The electric field gradient at S6 in benzo[c]thiophene from density matrices under an energy cap

Benzo[c]thiophene, C₈H₆S, has the SMILES c1ccc2cscc2c1, whose order numbers its heavy atoms. It is held planar, with these (y, z) in Å and their images under y → −y: C1 (0.72, −1.86), C3 (−1.43, −0.69), C4 (−0.73, 0.56), C5 (−1.23, 1.85), S6 (0, 2.99). Hydrogens lie on the outer bisectors, with C–H = 1.09 Å. Ĥ is the Coulomb Hamiltonian of 8 of its 10 valence π electrons (62 electrons in all are frozen) in 8 orbitals: π₂² π₃² π₄² π₅² of Hartree–Fock (RHF) in 6-31G, and the 4 virtual π combinations closest to the STO-3G space. Its rounded integrals define a finite-basis problem, not the continuum one. Energies are in mEh, with totals counted from E(RHF) = −703.758 Eh. The Fock levels are π₂ −460 (27% on S6), π₃ −389 (18% each on C3 and C9), π₄ −330 (34% on S6), π₅ −273 (24% each on C5 and C7), π₆ 142 (19% each on C5 and C7), π₇ 272 (23% each on C1 and C2), π₈ 289 (19% each on C3 and C9) and π₉ 464 (19% each on C4 and C8). Percentages are uncertified weights of orbitals on atoms and, below, of vectors in excitations i → a of the RHF determinant (only the largest are listed).

ψ is the lowest of 900 ¹A₁ states (in C₂v), and A is the electric field gradient at S6, Σq(3x² − r²)/r⁵ over all other charges q, about that nucleus (in a.u.). Operators are projected on these states. Enclose ⟨A⟩ in ψ by semidefinite programs over the 580 elements of the one- and two-electron density matrices, given the electron number N, the spin S and an upper bound U on the energy. Bounds are rounded outwards. Widths are taken from the printed bounds; other table entries, intermediate steps and diagnostics use unrounded values.

The one-electron matrix of A has the rounded eigenvalues −3.779, 0.001 (×2), 0.002, 0.003, 0.007, 0.012, 0.015, and the nuclei and frozen electrons add 3.690. Filling the unrounded ones from either end with 4 pairs gives A₋ = −3.86 ≤ A ≤ A₊ = 3.77. Shell by shell, RHF gives 3.690 (nuclei and frozen electrons) − 2×1.077 (π₂) + 2×0.006 (π₃) − 2×1.402 (π₄) + 2×0.007 (π₅) ≈ −1.24. Every state has ⟨O†O⟩ ≥ 0 for O ~ aa (D), a†a† (Q) and a†a (G), and ⟨O†O + OO†⟩ ≥ 0 for aaa (T1) and a†aa (T2). For O ~ a†a that keep its spin and spatial symmetry, the eigenstate ψ also obeys 12 Brillouin equations ⟨[Ĥ, O]⟩ = 0 (B) and, being the lowest, stability, ⟨[O†, [Ĥ, O]]⟩ ≥ 0 (St). So ⟨A⟩ lies between the extremes of A over all density matrices that pass these tests and have ⟨Ĥ⟩ ≤ U; no gap is needed. With U = −79.04, from full CI, verified dual solutions give these intervals, whose widths are in units of 0.0704, the distance from RHF's −1.2412 to the uncertified true −1.3116:
conditions | largest block | seconds | energy ≥ | ⟨A⟩ | width
D and occupations ≤ 2 | 20 | 0.46 | −1780 | [−3.86, 3.77] | 110
DQ | 20 | 0.53 | −566 | [−3.80, 2.62] | 91
DQG | 32 | 1.4 | −96 | [−2.20, −0.15] | 29
DQG + B | 32 | 1.3 | −96 | [−1.62, −0.77] | 12
DQG + T1 + T2 | 256 | 66 | −79.76 | [−1.52, −1.09] | 6.1
DQG + T1 + T2 + B | 256 | 64 | −79.76 | [−1.38, −1.23] | 2.1

B removes 59% of the DQG width. It cannot raise the energy bound, since the relaxed set is closed under orbital rotations. T1 and T2 take the distance from that bound to U from 16.96 to 0.72, for which a square-root law predicts a width of 2.05×√(0.72/16.96) ≈ 0.42; it is 0.43. Keeping occupations between 0 and 2, DQG + B gives [−1.75, −0.63] without D, [−1.65, −0.69] without Q and [−3.52, 2.10] without G.

On states of this N and S, with the squares O†O sorted by O's spin, the DQG certificates read, with rounded multipliers, A + 2.20 ⪰ 0.0282(U − Ĥ) + squares, whose mean in ψ includes 42% from singlet G, 18% from triplet G and 16% from singlet D; and −0.15 − A ⪰ 0.0326(U − Ĥ) + squares, whose mean in ψ includes 34% from singlet G, 25% from triplet G and 19% from singlet Q. DQG's extreme one-electron density matrices (uncertified) differ most in:
element | of A | at the minimum | in ψ | at the maximum
π₄–π₆ | 1.167 | −0.195 | −0.009 | 0.222
π₂–π₆ | 1.027 | −0.117 | 0.001 | 0.146
π₄–π₈ | 0.679 | −0.090 | 0.009 | 0.070
π₂–π₈ | 0.596 | −0.064 | −0.0002 | 0.082
The minimum has |⟨[Ĥ, O]⟩| = 130 for the rotation of π₄ into π₆, and a violated doublet T2 condition, led by a†(π₇) a(π₈) a(π₅). The maximum has |⟨[Ĥ, O]⟩| = 140 for the rotation of π₄ into π₆, and a violated doublet T2 condition, led by a†(π₆) a(π₅) a(π₈).

Looser caps give these intervals, beside the extremes over genuine states under the same cap:
cap U | all ¹A₁ states (uncertified) | DQG | DQG + B | DQG + B + St
none | – | [A₋, 3.77] | [−3.84, 3.75] | [−3.84, 3.75]
0 (RHF) | [−3.22, 1.02] | [−3.32, 1.33] | [−2.27, −0.07] | [−2.27, −0.07]
−73.5 (CISD) | [−1.89, −0.70] | [−2.34, 0.01] | [−1.69, −0.70] | [−1.69, −0.70]
−79.04 (full CI) | [−1.337, −1.286] | [−2.20, −0.15] | [−1.62, −0.77] | [−1.62, −0.77]

Under the RHF and CISD caps, DQG + B gives a narrower interval than perfect knowledge of which density matrices belong to states would. Every interval contains the RHF value, −1.241, so the direction of the correlation shift is not decided. ⟨A⟩ is negative, as DQG is the first to prove.